Fm²⁸⁺ with a weaker or stronger exclusion principle

The fermium ion Fm²⁸⁺ has 72 electrons and a fixed nucleus, with H = Σᵢ(−½∇ᵢ² − 100/rᵢ) + W (continuum, nonrelativistic, atomic units), where W sums 1/rᵢⱼ over 2556 pairs. Suppose that the electrons were fermions with g spin states: g = 2 is the real case, and g = 72 has the same lowest energy as bosons. Bound the lowest energy E(g) for g = 1, 2, 4, 5, 8 and 72.

Bounds on energies and on their ratios are rounded outwards (lower ones down, upper ones up). Gaps and percentages come from the printed numbers.

Without W, shell n holds gn² particles at −5000/n²:

g | shell populations | Σ 1/(2n²) | E(g) ≥
1 | 1, 4, 9, 16, 25, 17 | 197/72 | −27362
2 | 2, 8, 18, 32, 12 | 106/25 | −42400
4 | 4, 16, 36, 16 | 13/2 | −65000
5 | 5, 20, 45, 2 | 121/16 | −75625
8 | 8, 32, 32 | 88/9 | −97778
72 | 72 | 36 | −360000

Smearing the 72 electrons to Gaussians of width s lowers their repulsion, and their difference from a screening charge (charges q shaped like exp(−r²/a²)) has a positive Coulomb energy. Dropping that square gives Onsager's inequality W ≥ Σᵢu(rᵢ) − D, with u(r) = maxₛ[Σq erf(r/√(a² + s²))/r − 1/(√(2π)s)] and D = ΣΣqq′/√(π(a² + a′²)). That leaves independent electrons, whose lowest levels we add up. This holds for every g, with g(2l + 1) places in each level of −½∇² − 100/r + u.

For g = 1, (q, a) = (2.9, 0.029), (11, 0.098), (26.8, 0.27), (31.1, 0.65) gives D ≤ 6176.25 and, per electron, the lower bounds 1s −4644.06, 2s −943.89, 2p³ −933.04, 3s −310.49, 3p³ −303.84, 3d⁵ −290.80, 4s −121.81, 4p³ −117.92, 4d⁵ −110.33, 4f⁷ −99.42, 5s −54.35, 5p³ −52.16, 5d⁵ −47.93, 5f⁷ −41.88, 5g⁹ −34.27, 6s −28.35, 6p³ −27.19, 6d⁵ −24.97, 6f⁷ −21.91, 6g −18.27, so E(1) ≥ −14244.72 − 6176.25 ≥ −20421. Hartree–Fock for 1s 2s 2p³ 3s 3p³ 3d⁵ 4s 4p³ 4d⁵ 4f⁷ 5s 5p³ 5d⁵ 5f⁷ 5g⁹ 6s 6p³ 6d⁵ 6f⁷ 6g gives E(1) ≤ −20210.

For g = 2, (q, a) = (3.2, 0.019), (13, 0.069), (31.8, 0.2), (23.9, 0.46) gives D ≤ 9787.80 (the unrounded sum of self-energies near 215, 977, 2017, 495 and cross terms near 656, 572, 187, 2205, 754, 1710) and, per electron, the lower bounds 1s² −4451.98, 2s² −815.63, 2p⁶ −794.40, 3s² −234.93, 3p⁶ −223.89, 3d¹⁰ −202.73, 4s² −83.54, 4p⁶ −78.18, 4d¹⁰ −67.98, 4f¹⁴ −53.73, 5s² −38.36, 5p⁶ −35.96, 5d⁴ −31.54, so E(2) ≥ −21628.94 − 9787.80 ≥ −31417. Hartree–Fock for [Xe] 4f¹⁴ 5d⁴ gives E(2) ≤ −30967.

For g = 4, (q, a) = (3.1, 0.012), (11.5, 0.041), (33.8, 0.12), (23.5, 0.32) gives D ≤ 15298.03 and, per electron, the lower bounds 1s⁴ −4174.89, 2s⁴ −660.85, 2p¹² −622.90, 3s⁴ −166.14, 3p¹² −150.29, 3d²⁰ −120.67, 4s⁴ −60.84, 4p¹² −55.01, so E(4) ≥ −32602.68 − 15298.03 ≥ −47901. Hartree–Fock for 1s⁴ 2s⁴ 2p¹² 3s⁴ 3p¹² 3d²⁰ 4s⁴ 4p¹² gives E(4) ≤ −47054.

For g = 5, (q, a) = (3.5, 0.011), (15.4, 0.042), (35.8, 0.13), (17.1, 0.23) gives D ≤ 18354.24 and, per electron, the lower bounds 1s⁵ −4058.10, 2s⁵ −597.20, 2p¹⁵ −552.84, 3s⁵ −137.29, 3p¹⁵ −120.42, 3d²⁵ −89.32, 4s² −52.78, so E(5) ≥ −36400.41 − 18354.24 ≥ −54755. Hartree–Fock for 1s⁵ 2s⁵ 2p¹⁵ 3s⁵ 3p¹⁵ 3d²⁵ 4s² gives E(5) ≤ −53710.

For g = 8, (q, a) = (3, 0.0085), (5, 0.018), (26.4, 0.05), (36.9, 0.17) gives D ≤ 23302.88 and, per electron, the lower bounds 1s⁸ −3799.11, 2s⁸ −507.90, 2p²⁴ −446.71, 3s⁸ −121.36, 3p²⁴ −103.41, so E(8) ≥ −48629.84 − 23302.88 ≥ −71933. Hartree–Fock for 1s⁸ 2s⁸ 2p²⁴ 3s⁸ 3p²⁴ gives E(8) ≤ −70456.

For g = 72, (q, a) = (2, 0.0043), (18.2, 0.0093), (37.9, 0.018), (13.9, 0.034) gives D ≤ 120195.18 (the unrounded sum of self-energies near 371, 14209, 31836, 2267 and cross terms near 4009, 4622, 915, 38416, 8098, 15452) and, per electron, the lower bounds 1s⁷² −1507.60, so E(72) ≥ −108547.20 − 120195.18 ≥ −228743. Hartree–Fock for 1s⁷² gives E(72) ≤ −220593. By hand, 72 copies of exp(−ζr) with ζ = 100 − 5 × 71/16 = 77.8125 give −72ζ²/2 ≤ −217972.

Each gap, split by evaluating the steps in the determinant, against its exchange and self-interaction energy X (uncertified):

g | gap | gap/upper bound's size | smearing loss | dropped square | the rest | X | gap/X
1 | 211 | 1.0% | 78 | 132 | 1 | 368 | 0.57
2 | 450 | 1.5% | 195 | 251 | 4 | 465 | 0.97
4 | 847 | 1.8% | 378 | 463 | 6 | 586 | 1.4
5 | 1045 | 1.9% | 465 | 573 | 7 | 645 | 1.6
8 | 1477 | 2.1% | 647 | 821 | 9 | 731 | 2.0
72 | 8150 | 3.7% | 3148 | 4944 | 58 | 1673 | 4.9

Thomas–Fermi theory would make E proportional to g^(2/3), which ratios of the bounds can test.

g | (g/2)^(2/3) | E(g)/E(2), certified | that scaling is
1 | 0.630 | 0.643 to 0.660 | too small
4 | 1.587 | 1.497 to 1.547 | too large
5 | 1.842 | 1.709 to 1.769 | too large
8 | 2.520 | 2.242 to 2.323 | too large
72 | 10.903 | 7.021 to 7.387 | too large

So the exclusion principle costs Fm²⁸⁺ between 189176 and 197776 hartree.